Frustrating spins 3/2 and 5/2 on a centred wheel with 6 spokes

Sites 1…6 have spin s = 3/2; site 7 has spin s = 5/2. H = Σ J Sᵢ·Sⱼ over 12 bonds:
J = 1 on 1–7, 2–3, 2–7, 3–4, 4–7, 5–7, 6–7
J = x on 1–2, 1–6, 3–7, 4–5, 5–6
As x rises from 0, bound the first point x* at which the ground state's total spin changes.

Bounds are rounded outwards (lower ones down, upper ones up), and the intercepts and slopes of the states' lines are rounded up. Percentages come from the printed bounds.

Write H = A + xB. For x ≤ 0, Lieb–Mattis applies to the sublattices {1,2,4,5,6} and {3,7}, of spins 5×3/2 = 15/2 and 3/2 + 5/2 = 4, so S = 7/2. Let E be the lowest energy with S = 7/2, and F that of the other 11 sectors. Certified diagonalization (0.3 s) gives, at x = 0:
S | multiplets | energy ≥ | slope ⟨B⟩ ≤
1/2 | 240 | −19.458 | 1.104
3/2 | 426 | −21.876 | 3.589
5/2 | 524 | −24.322 | 7.397
7/2 | 525 | −26.783 | 12.351
9/2 | 450 | −24.605 | 11.046
11/2 | 335 | −21.589 | 9.742
13/2 | 216 | −17.530 | 8.357
The 5 sectors left out have energy ≥ −11.568.

Split B into solvable pieces, with S(…) summing spins:
  S₁·S(2,6) ≥ −(3/2)×(3 + 1) = −6; likewise S₅·S(4,6)
  S₃·S₇ ≥ −(3/2)×(5/2 + 1) = −5.25
So B ≥ −2×6 − 5.25 = −17.25. By Weyl, F ≥ −24.605 − 17.25x while E's state at x = 0 gives E ≤ −26.782 + 12.351x, so x* ≥ 2.177/29.601 ≥ 0.0735.

E and F are concave, so they lie above their chords and below their states' lines ⟨A⟩ + x⟨B⟩. The spin holds while one of E's lines is under F's chords, and has changed once one of F's lines is under E's chords. A coarse scan first finds the spin changed at x = 0.5, so start there.
x = 0.5: E ≥ −20.881 with line −25.962 + 10.164x, and F ≥ −21.075 (S = 5/2) with line −23.535 + 4.923x.
  −25.962 + 10.164x minus F's chord is −1.357 at 0 and 0.195 at 0.5, so x* ≥ 0.5×1.357/1.552 ≥ 0.437.
  −23.535 + 4.923x minus E's chord is 3.248 at 0 and −0.1925 at 0.5, so x* ≤ 0.5×3.248/3.4405 ≤ 0.473.
x = 0.45: E ≥ −21.411 with line −26.335 + 10.944x, and F ≥ −21.338 (S = 5/2) with line −23.829 + 5.54x.
  [0, 0.45] is safe: at worst, at 0.45, −21.410 < −21.338.
  −26.335 + 10.944x minus F's chord is −0.0722 at 0.45 and 0.212 at 0.5, so x* ≥ 0.45 + 0.05×0.0722/0.2842 ≥ 0.4627.
  −23.829 + 5.54x minus E's chord is 0.075 at 0.45 and −0.178 at 0.5, so x* ≤ 0.45 + 0.05×0.075/0.253 ≤ 0.4649.
x = 0.466: E ≥ −21.2368 with line −26.2431 + 10.7433x, and F ≥ −21.25 (S = 5/2) with line −23.7514 + 5.3681x.
  −26.2431 + 10.7433x minus F's chord is −0.070615 at 0.45 and 0.0132778 at 0.466, so x* ≥ 0.45 + 0.016×0.070615/0.0838928 ≥ 0.4634.
  −23.7514 + 5.3681x minus E's chord is 0.075245 at 0.45 and −0.0130654 at 0.466, so x* ≤ 0.45 + 0.016×0.075245/0.0883104 ≤ 0.4637.

So 0.4634 ≤ x* ≤ 0.4637. The width is 0.065% of the lower end, and Weyl's bound reached 16% of that end. To first order in x, S = 5/2 would cross at (−24.322 + 26.783)/(12.351 − 7.397) ≈ 0.497. Classical spins start to cant near 0.439. Further diagonalization finds a ground state with S = 5/2 at x = 0.465 and 0.5; S = 1/2 at x = 1, 1.5, 2, 3, 5 and 10.